Contact forces on a line: energy bounds for ABC with masses 2 : 1 : 4

Particles on a continuous line, at zero total momentum, have H = Σpᵢ²/2mᵢ − Σgᵢⱼ δ(xᵢ − xⱼ), with ħ = 1, masses m_A = 2, m_B = 1 and m_C = 4, and couplings g_AC = 2, g_BC = 3 and g_AB = 1, 2 or 5. Bound the bottom E of the spectrum of ABC, and test its stability.

Bounds given as decimals are rounded outwards (lower ones down, upper ones up), and decimal values of ε down. Percentages come from the printed numbers.

Pairs. If the kinetic energy is shared out as Σaᵢⱼpᵢⱼ², with pᵢⱼ conjugate to xᵢ − xⱼ, each attractive pair contributes at least −g²/4a. With μ the reduced mass, the naive a = 1/(4μ) drops the pairs' overall motion, and Hall and Post's a = (mᵢ + mⱼ)/(2μΣm) does not. Their optimized version also mixes spectators' momenta into each pᵢⱼ (particles are numbered alphabetically). Percentages are gaps to the best upper bound, relative to its size.
For g_AB = 1, the attractive pairs AB, AC and BC get a = (3/8, 3/16, 5/16) and E ≥ −2/3 − 16/3 − 36/5 = −66/5 (67%), or a = (9/28, 9/28, 25/56) and E ≥ −7/9 − 28/9 − 126/25 ≥ −8.929 (13%). With p₁₂ = (p₁ − p₂)/2 + (1/11)p₃, p₁₃ = (p₁ − p₃)/2 − (1/4)p₂ and p₂₃ = (p₂ − p₃)/2 − (5/16)p₁, the shares can be a = (0.22220, 0.31926, 0.52745), rounded down, and E ≥ −8.524 (7.7%).
For g_AB = 2, the attractive pairs AB, AC and BC get a = (3/8, 3/16, 5/16) and E ≥ −8/3 − 16/3 − 36/5 = −76/5 (53%), or a = (9/28, 9/28, 25/56) and E ≥ −28/9 − 28/9 − 126/25 ≥ −11.263 (13%). With p₁₂ = (p₁ − p₂)/2 + (1/10)p₃, p₁₃ = (p₁ − p₃)/2 − (1/6)p₂ and p₂₃ = (p₂ − p₃)/2 − (1/4)p₁, the shares can be a = (0.36157, 0.28822, 0.46280), rounded down, and E ≥ −11.097 (11%).
For g_AB = 5, the attractive pairs AB, AC and BC get a = (3/8, 3/16, 5/16) and E ≥ −50/3 − 16/3 − 36/5 = −146/5 (51%), or a = (9/28, 9/28, 25/56) and E ≥ −175/9 − 28/9 − 126/25 ≥ −27.60 (43%). With p₁₂ = (p₁ − p₂)/2 + (1/10)p₃, p₁₃ = (p₁ − p₃)/2 + (1/34)p₂ and p₂₃ = (p₂ − p₃)/2 − (1/14)p₁, the shares can be a = (0.58679, 0.21624, 0.35314), rounded down, and E ≥ −21.65 (12%).

Orderings. Cut space into the orderings of the particles, and split each contact's g into shares y and y′ for the two orderings that meet there. In one ordering, give the particles numbers u that step up by y from left to right. Completing the squares |∂ᵢΨ + 2mᵢuᵢΨ|², with Σmu shifted to 0, absorbs those shares and leaves the energy ε = −2[Σmu² − (Σmu)²/Σm], so E ≥ min ε. One choice is y = g/2. Another is Barta's, 2mᵢuᵢ = −∂ᵢ ln ψ for ψ = exp(−Σκᵢⱼ|xᵢ − xⱼ|) with κ = μg, and then ε is ψ's local energy. Mirror images are counted together.
For g_AB = 1, κ = 2/3 (AB), 8/3 (AC) and 12/5 (BC).
ordering | ε for y = g/2 | 2mu from ψ | its ε
ABC | −83/7 | −10/3, −26/15, 76/15 | −337/45
ACB | −59/7 | −10/3, 4/15, 46/15 | −337/45
BAC | −5 | −46/15, −2, 76/15 | −401/45
Halving is limited by ABC, where u = (0, 1/2, 2) and E ≥ −2[65/4 − (17/2)²/7] = −83/7 (50%). Barta's choice is limited by BAC, and gives E ≥ −401/45 (13%).
For g_AB = 2, κ = 4/3 (AB), 8/3 (AC) and 12/5 (BC).
ordering | ε for y = g/2 | 2mu from ψ | its ε
ABC | −122/7 | −4, −16/15, 76/15 | −70/9
ACB | −59/7 | −4, 4/15, 56/15 | −494/45
BAC | −52/7 | −56/15, −4/3, 76/15 | −478/45
Halving is limited by ABC, where u = (0, 1, 5/2) and E ≥ −2[26 − 11²/7] = −122/7 (75%). Barta's choice is limited by ACB, and gives E ≥ −494/45 (10%).
For g_AB = 5, κ = 10/3 (AB), 8/3 (AC) and 12/5 (BC).
ordering | ε for y = g/2 | 2mu from ψ | its ε
ABC | −299/7 | −6, 14/15, 76/15 | −569/45
ACB | −59/7 | −6, 4/15, 86/15 | −229/9
BAC | −139/7 | −86/15, 2/3, 76/15 | −889/45
Halving is limited by ABC, where u = (0, 5/2, 4) and E ≥ −2[281/4 − (37/2)²/7] = −299/7 (121%). Barta's choice is limited by ACB, and gives E ≥ −229/9 (32%).

Best shares. Maximizing min ε, with y + y′ ≥ g at each contact, is a convex problem, whose solution is rounded here. The last column compares its multipliers with the orderings' probabilities in the best one-term trial state, each rounded so that they add up to 1. For g_AB = 1:
ordering | y | ε | probability
ABC | 0.039, 1.494 | −7.924 | 0.256 / 0.263
ACB | 0.924, 1.506 | −7.918 | 0.430 / 0.439
BAC | 0.961, 1.076 | −7.917 | 0.314 / 0.298
So E ≥ −7.924, and with six decimals in y, E ≥ −7.9188 (0.085%, 0.06 s).
For g_AB = 2:
ordering | y | ε | probability
ABC | 0.564, 1.294 | −9.987 | 0.256 / 0.279
ACB | 1.025, 1.706 | −9.990 | 0.417 / 0.403
BAC | 1.436, 0.975 | −9.995 | 0.327 / 0.318
So E ≥ −9.995, and with six decimals in y, E ≥ −9.991 (0.26%, 0.01 s).
For g_AB = 5:
ordering | y | ε | probability
ABC | 2.15, 0.54 | −19.52 | 0.273 / 0.318
ACB | 1.36, 2.46 | −19.49 | 0.369 / 0.324
BAC | 2.85, 0.64 | −19.50 | 0.358 / 0.358
So E ≥ −19.52, and with six decimals in y, E ≥ −19.50 (0.98%, 0.01 s).

Upper bounds. The state exp(−Σ c × gap between neighbours) is continuous if each rate c depends only on the two groups that the gap separates, and an ordering then has weight Π1/c, as does its mirror image.
For g_AB = 1, ψ has c = 10/3 (A|BC), 46/15 (B|AC) and 76/15 (C|AB), and the weighted mean of its ε gives E ≤ −7.902. Rates (3.4, 3, 5) give −7.9070, and a sum of six such terms gives −7.9121 (0.6 s).
For g_AB = 2, ψ has c = 4 (A|BC), 56/15 (B|AC) and 76/15 (C|AB), and the weighted mean of its ε gives E ≤ −149/15. Rates (4.1, 3.6, 5.2) give −9.953, and a sum of six such terms gives −9.965 (0.5 s).
For g_AB = 5, ψ has c = 6 (A|BC), 86/15 (B|AC) and 76/15 (C|AB), and the weighted mean of its ε gives E ≤ −857/45. Rates (6.2, 5.5, 5.6) give −19.20, and a sum of six such terms gives −19.31 (0.5 s).

Result. The same method bounds the fragments, whose energies are the break-up thresholds. For g_AB = 1, −7.9188 ≤ E ≤ −7.9121. The thresholds obey E(BC) ≥ −18/5, E(AC) ≥ −8/3 and E(AB) ≥ −1/3, so ABC is stable by at least 4.3. For g_AB = 2, −9.991 ≤ E ≤ −9.965. The thresholds obey E(BC) ≥ −18/5, E(AC) ≥ −8/3 and E(AB) ≥ −4/3, so ABC is stable by at least 6.3. For g_AB = 5, −19.50 ≤ E ≤ −19.31. The thresholds obey E(AB) ≥ −25/3, E(BC) ≥ −18/5 and E(AC) ≥ −8/3, so ABC is stable by at least 10.